The form factor and inner probability of a valence electron in Hellmann's pseudopotential, for l = 2

One particle moves in the 3D continuum with H = −½∇² + V, where V = −1/r + exp(−r/2)/(2r). Its lowest state with angular momentum l = 2 is ψ, with energy E₀. Enclose the form factor F = ⟨sin(qr)/(qr)⟩ at q = 1/8 and the inner probability P that r < 17, using trial functions that are r² exp(−κr) times a polynomial of n terms. Bounds are rounded outwards. Widths are taken from the printed bounds; other table entries, intermediate steps and diagnostics use unrounded values.

The bound τ is rounded up, except where it multiplies another number. The table's energies E are rounded up too.

The core term is positive, so V ≥ −1/r, and the second l = 2 level is at least that Coulomb problem's, β = −1/32.

Take the radial trial function φ = g = r² exp(−3r/10). Averages over the density g²r² are [rᵏ exp(−μr)] = (243/6250000)(k + 6)!/(3/5 + μ)^(k + 7). Hφ = hg, with h = −1/(10r) − 9/200 + exp(−r/2)/(2r). So E = [h] ≈ −1/100 − 9/200 + 0.001316805 ≈ −0.053683, and [h²] ≈ 3/25000 + 9/10000 + 81/40000 − 5.793941×10⁻⁵ − 0.0001185124 + 2.224731×10⁻⁵ ≈ 0.00289080, which before rounding leaves the variance σ² ≈ 8.9100×10⁻⁶. By Temple and Eckart, φ's angle to ψ has tan θ ≤ τ = σ/(β − E) = 0.0029850/0.022433 ≈ 0.1331.

Expanding ⟨ψ|A|φ⟩ about either state shows that their means differ by at most τ(Δ + Δ_ψ), where Δ and Δ_ψ are the standard deviations of A in φ and ψ. For A = sin(r/8)/(r/8), φ has ⟨A⟩ ≈ 0.6643 and ⟨A²⟩ ≈ 0.48496, so Δ = 0.2089. The gap limits ψ's spread: Aψ's excited part has the energy ½⟨A′²⟩, so Δ_ψ² ≤ ⟨A′²⟩/(2(β − E)) ≤ 0.2951², as |A′| ≤ 1/16. So ⟨A⟩ ≤ 0.6643 + 0.1331×(0.2089 + 0.2951) ≈ 0.7314, and likewise ⟨A⟩ ≥ 0.597.

In φ, P = 1 − 3175.3 exp(−51/5) ≈ 0.8820 = sin²(1.220). A projector's angle changes by at most θ ≤ 0.1323, so P lies in [0.784, 0.954].

Each row takes the round κ with the least τ, in a range set by a numerical estimate of ⟨r⟩, with round coefficients up to n = 2 and Ritz vectors beyond, all evaluated in exact rationals. The times leave out the search:
n | κ | ms | E | σ | τ | F in φ | in ψ | P in φ | in ψ
1 | 3/10 | 0.5 | −0.0536831 | 0.00298 | 0.134 | 0.6643 | [0.597, 0.732] | 0.8820 | [0.784, 0.954]
2 | 3/8 | 0.8 | −0.0538350 | 0.00124 | 0.0549 | 0.7050 | [0.678, 0.732] | 0.9290 | [0.898, 0.955]
3 | no smaller τ found | – | – | – | – | – | – | – | –
4 | 2/5 | 3 | −0.0538536 | 0.000146 | 0.00646 | 0.6960 | [0.6928, 0.6992] | 0.9176 | [0.9140, 0.9212]
6 | 2/5 | 7 | −0.0538536 | 1.89×10⁻⁵ | 0.000838 | 0.69601 | [0.69560, 0.69642] | 0.91773 | [0.91726, 0.91819]
8 | 3/8 | 11 | −0.0538536 | 1.74×10⁻⁵ | 0.000771 | 0.69601 | [0.69563, 0.69639] | 0.91773 | [0.91730, 0.91816]
12 | 1/2 | 25 | −0.0538536 | 4.28×10⁻⁷ | 1.90×10⁻⁵ | 0.696008 | [0.695999, 0.696018] | 0.917730 | [0.917719, 0.917741]

The last intervals are 0.0027% and 0.0024% of their middles wide. Finite differences (uncertified) give F = 0.6960 and P = 0.9177, and the rest of the spectrum from −0.0305, so β keeps 97% of the gap. The worked φ's true tan θ is 0.081, against 0.14. For F, the true Δ_ψ is 0.190, against the last row's bound of 0.294.